The three lowest ¹P° levels of Be²⁺, with all forces screened at κ = 0.02

Two electrons move in continuous space around a fixed nucleus of charge 4. In atomic units,
H = p₁²/2 + p₂²/2 − 4exp(−0.02r₁)/r₁ − 4exp(−0.02r₂)/r₂ + exp(−0.02r₁₂)/r₁₂.
The ¹P° sector has L = 1, odd parity and symmetry in the positions of 1 and 2. Its continuum starts at E∞, the screened 1s energy of Be³⁺. Enclose its lowest levels E₁ ≤ E₂ ≤ E₃, relative to the binding energies Bₖ = E∞ − Eₖ, taking the bound on E₄ from a homotopy.

Bounds and the final ranges are rounded outwards (lower ends down, upper ends up), but Ritz values along the path to the nearest. Gaps, shortfalls and margins come from the printed numbers, unless stated otherwise.

The start. Dropping exp(−0.02r₁₂)/r₁₂ leaves H(0), two electrons in −4exp(−0.02r)/r. Counting nodes in interval arithmetic gives −7.92029901 ≤ E∞ ≤ −7.92029900. Every other orbital lies above −2.0, and twice that exceeds E∞, so below E∞ one electron stays in 1s. Screening raises a level by between 0 and 0.08:
orbital | Coulomb | screened ≥ | Coulomb + 0.08
2p | −2.0000 | −1.9210 | −1.9200
3p | −0.8889 | −0.8114 | −0.8089
4p | −0.5000 | −0.4245 | −0.4200
5p | −0.3200 | −0.2469 | −0.2400
6p | −0.2222 | −0.1520 | −0.1422
7p | −0.1633 | −0.0962 | −0.0833
8p | −0.1250 | −0.0614 | −0.0450
9p | −0.0988 | −0.0389 | −0.0188
Adding E∞, the lowest ¹P° levels of H(0) are at least −9.8413 (1s2p), −8.7317 (1s3p), −8.3448 (1s4p), −8.1672 (1s5p), −8.0723 (1s6p), −8.0165 (1s7p), −7.9817 (1s8p) and −7.9592 (1s9p).

The homotopy. H(t) = H(0) + t exp(−0.02r₁₂)/r₁₂ increases with t, so a lower bound on a level holds for all later t. Each step picks a t at which level j is still under the known bound ρ on level j + 1, and bounds level j by Temple's inequality, Eⱼ ≥ ⟨H⟩ − σ²/(ρ − ⟨H⟩), for a function of 156 terms with variance σ². It starts from H(0)'s level 7, and rounds each bound down:
t | known | ⟨H(t)⟩ | σ² | new
0.595 | E₇ ≥ −7.9817 | −7.98295 | 1.38e-6 | E₆ ≥ −7.9841
1 | E₆ ≥ −7.9841 | −7.99430 | 3.49e-6 | E₅ ≥ −7.9947
1 | E₅ ≥ −7.9947 | −8.04431 | 9.95e-5 | E₄ ≥ −8.0464
So the index falls from 7 to 4, and that level's Ritz value at t = 1 is −8.0462.

The lowest Ritz values along the path, in the homotopy's space of 156 terms:
t | E₁ | E₂ | E₃ | E₄ | E₅
0 | −9.8413 | −8.7316 | −8.3447 | −8.1672 | −8.0722
0.25 | −9.5961 | −8.6271 | −8.2884 | −8.1330 | −8.0501
0.5 | −9.3700 | −8.5301 | −8.2362 | −8.1015 | −8.0297
0.75 | −9.1622 | −8.4407 | −8.1882 | −8.0725 | −8.0111
1 | −8.9721 | −8.3587 | −8.1443 | −8.0462 | −7.9943

Temple and Lehmann. Take the bound on E₄ as ρ = −8.0464. No level lies between E₃ and ρ, so (H − E₃)(H + 8.0464) ≥ 0. Any ψ with ⟨H⟩ < −8.0464 and variance σ² then gives E₃ ≥ ⟨H⟩ − σ²/(−8.0464 − ⟨H⟩). Temple's bound uses the third Rayleigh–Ritz function, and Lehmann's the function that maximizes the right-hand side, among
ψ = [w₂P(Ω) + w₁P(Ω − 2)] exp(−4r₁ − 0.58r₂) + w₂P(Ω − 2) exp(−6r₁ − 6r₂) + (1 ↔ 2),
where wⱼ = xⱼ + iyⱼ, and each P(n) is any polynomial of degree n in r₁, r₂, r₁₂ (absent for n < 0). The table gives the Ritz upper bound, that function's variance, the two lower bounds, and the gap from Lehmann to Ritz.
Ω | terms | Ritz | σ² | Temple | Lehmann | gap/B₃ | seconds
1 | 4 | −0.35 | 22.1 | – | – | – | 0.06
2 | 12 | −8.121 | 0.0124 | −8.29 | −8.175 | 0.24 | 0.2
3 | 28 | −8.139 | 0.0152 | −8.31 | −8.151 | 0.054 | 0.4
4 | 55 | −8.1437 | 0.00599 | −8.206 | −8.1457 | 0.0089 | 0.9
5 | 96 | −8.14422 | 0.00158 | −8.161 | −8.14471 | 0.0022 | 2
6 | 154 | −8.14426 | 3.81e-4 | −8.1482 | −8.14456 | 0.0013 | 4
Up to Ω = 1 the Ritz value exceeds −8.0464, so no lower bound is given. Interval arithmetic certifies −8.14456 ≤ E₃ ≤ −8.14426, and the upper bound gives the scale B₃ ≈ 0.2240.

A certificate of 10 terms:
ψ = (1 − 1.86r₂ − 0.0174r₁₂ + 0.784r₂² + 0.00865r₂r₁₂ − 0.083r₂³ − 0.000908r₂²r₁₂) w₂ exp(−4r₁ − 0.58r₂) + (−4.92r₂ − 3.85r₁ + 0.849r₁₂) w₂ exp(−6r₁ − 6r₂) + (1 ↔ 2)
has ⟨H⟩ ≈ −8.09021 and σ² ≈ 0.002644. Subtracting 0.002644/0.04381 gives E₃ ≥ −8.1506, which is 0.028 B₃ short of the upper bound. Refitting without each term in turn, with unrounded coefficients, multiplies the shortfall by 1.1, 1.3, 1.0, 1.9, 1.0, 3.3, 1.0, 1.1, 1.2, 1.0.

What mattered for E₃. With the space at Ω = 5 restricted in one way at a time, the unrounded bounds lie this far from the unrounded Ritz value at Ω = 6, in units of B₃:
restriction | terms | Ritz above | Lehmann below
full space | 96 | 1.7e-4 | 0.0020
without exp(−6r₁ − 6r₂) | 76 | 8.9e-4 | 0.0024
no r₁₂ in P | 41 | 0.0024 | 0.0027
even powers of r₁₂ in P | 60 | 8.6e-4 | 0.0023
P linear in r₁₂ | 68 | 2.2e-4 | 0.0021
P quadratic in r₁₂ | 84 | 1.7e-4 | 0.0020
only the factor w₂ | 76 | 2.3e-4 | 0.0020

Level 2. The lower bound on E₃, rounded down, now serves as ρ = −8.145, with
ψ = [w₂P(Ω) + w₁P(Ω − 2)] exp(−4r₁ − 1.3r₂) + w₂P(Ω − 2) exp(−6r₁ − 6r₂) + (1 ↔ 2).
Ω | terms | Ritz | σ² | Temple | Lehmann | gap/B₂ | seconds
1 | 4 | −8.254 | 0.292 | −11.0 | −9.02 | 1.7 | 0.05
2 | 12 | −8.351 | 0.0443 | −8.57 | −8.47 | 0.27 | 0.2
3 | 28 | −8.35809 | 0.01065 | −8.409 | −8.379 | 0.048 | 0.4
4 | 55 | −8.35867 | 0.00116 | −8.3641 | −8.3616 | 0.0067 | 0.8
5 | 96 | −8.358707 | 1.652e-4 | −8.35949 | −8.35907 | 8.3e-4 | 2
6 | 154 | −8.3587097 | 1.46e-5 | −8.358779 | −8.358743 | 7.6e-5 | 4
So −8.358743 ≤ E₂ ≤ −8.3587097, and the upper bound gives the scale B₂ ≈ 0.4384.

A certificate of 9 terms:
ψ = (1 − 0.3r₂ + 0.19r₁₂ − 0.052r₁r₂ + 0.054r₁r₁₂ − 0.073r₁₂² − 0.069r₂³ + 0.011r₂r₁₂²) w₂ exp(−4r₁ − 1.3r₂) + (0.63r₁₂) w₂ exp(−6r₁ − 6r₂) + (1 ↔ 2)
has ⟨H⟩ ≈ −8.3576 and σ² ≈ 0.00942. Subtracting 0.00942/0.2126 gives E₂ ≥ −8.402, which is 0.099 B₂ short of the upper bound. Refitted without each term in turn, the shortfall grows by factors of 4.3, 1.5, 1.9, 1.1, 1.1, 1.6, 15, 1.3, 1.2.

Uncertified moments of three trial functions for E₂, where a cusp is the mean logarithmic slope of ψ at contact:
function | Ritz, Ω = 2 | Lehmann, Ω = 2 | Ritz, Ω = 6
⟨r₁⟩ = ⟨r₂⟩ | 2.105 | 2.109 | 2.293
⟨r₁₂⟩ | 3.854 | 3.862 | 4.230
⟨1/r₁₂⟩ | 0.3617 | 0.3485 | 0.3322
cusp in r₁ (Kato's value: −4) | −4.015 | −4.004 | −4.000

Level 1. The lower bound on E₂, rounded down, now serves as ρ = −8.359, with
ψ = [w₂P(Ω) + w₁P(Ω − 2)] exp(−4r₁ − 2.5r₂) + w₂P(Ω − 2) exp(−6r₁ − 6r₂) + (1 ↔ 2).
Ω | terms | Ritz | σ² | Temple | Lehmann | gap/B₁ | seconds
0 | 1 | −8.427 | 2.66 | −48 | −48 | 38 | 0.03
1 | 4 | −8.890 | 0.463 | −9.77 | −9.34 | 0.43 | 0.06
2 | 12 | −8.962 | 0.116 | −9.16 | −8.988 | 0.025 | 0.2
3 | 28 | −8.9712 | 0.0178 | −9.001 | −8.9738 | 0.0025 | 0.4
4 | 55 | −8.97201 | 0.00169 | −8.9748 | −8.97225 | 2.3e-4 | 0.8
5 | 96 | −8.972062 | 1.38e-4 | −8.97229 | −8.972087 | 2.4e-5 | 2
6 | 154 | −8.9720657 | 9.19e-6 | −8.972081 | −8.9720681 | 2.3e-6 | 4
At Ω = 2, by the unrounded values, Lehmann gives up about 0.010 in ⟨H⟩ to cut σ² from 0.116 to 0.0207. So −8.9720681 ≤ E₁ ≤ −8.9720657, and the upper bound gives the scale B₁ ≈ 1.052.

A certificate of 8 terms:
ψ = (1 + 1.1r₂ + 0.49r₁₂ − 0.35r₁r₂ + 0.34r₁r₁₂ − 0.21r₁₂² + 0.61r₂³ + 0.043r₁₂³) w₂ exp(−4r₁ − 2.5r₂) + (1 ↔ 2)
has ⟨H⟩ ≈ −8.9694 and σ² ≈ 0.0101. Subtracting 0.0101/0.6104 gives E₁ ≥ −8.986, which is 0.013 B₁ short of the upper bound. Refitted without each term in turn, the shortfall grows by factors of 26, 9.6, 4.2, 2.2, 2.2, 1.7, 19, 1.2.

Where the slack in E₁ is. By quadrature, each range of the larger distance holds these shares of the Ritz function's probability and variance:
max(r₁, r₂) | probability at Ω = 5 | σ² at Ω = 2 | σ² at Ω = 5
below 0.1 | < 0.1% | 3.7% | 20.6%
0.1 to 0.5 | 1.3% | 60.9% | 33.4%
0.5 to 2 | 68.9% | 27.9% | 23.2%
2 to 4 | 29.0% | 6.9% | 15.9%
above 4 | 0.8% | 0.6% | 6.9%

What the starting level buys:
start at t = 0 | steps in t | E₄ ≥ | margin over E₃'s upper bound, in B₃
E₄ ≥ −8.1672 | none | −8.1672 | too low
E₅ ≥ −8.0723 | 0.73 | −8.0769 | 0.30
E₆ ≥ −8.0165 | 0.655, 1 | −8.0465 | 0.44
E₇ ≥ −7.9817 | 0.595, 1, 1 | −8.0464 | 0.44
E₈ ≥ −7.9592 | 0.555, 1, 1, 1 | −8.0464 | 0.44

What follows. One unit of energy is about 27.211 eV, and the approximate values come from the lower ends. The last 2 columns show how far each lower bound falls short of the best upper one, divided by that level's scale.
k | Bₖ | ≈ Bₖ in eV | H(0) | Lehmann
1 | 1.0517666 to 1.0517691 | 28.6 | 0.83 | 2.3e-6
2 | 0.4384106 to 0.4384440 | 11.9 | 0.85 | 7.6e-5
3 | 0.22396 to 0.22427 | 6.09 | 0.90 | 0.0013
The fourth ¹P° level is bound by at most 0.13.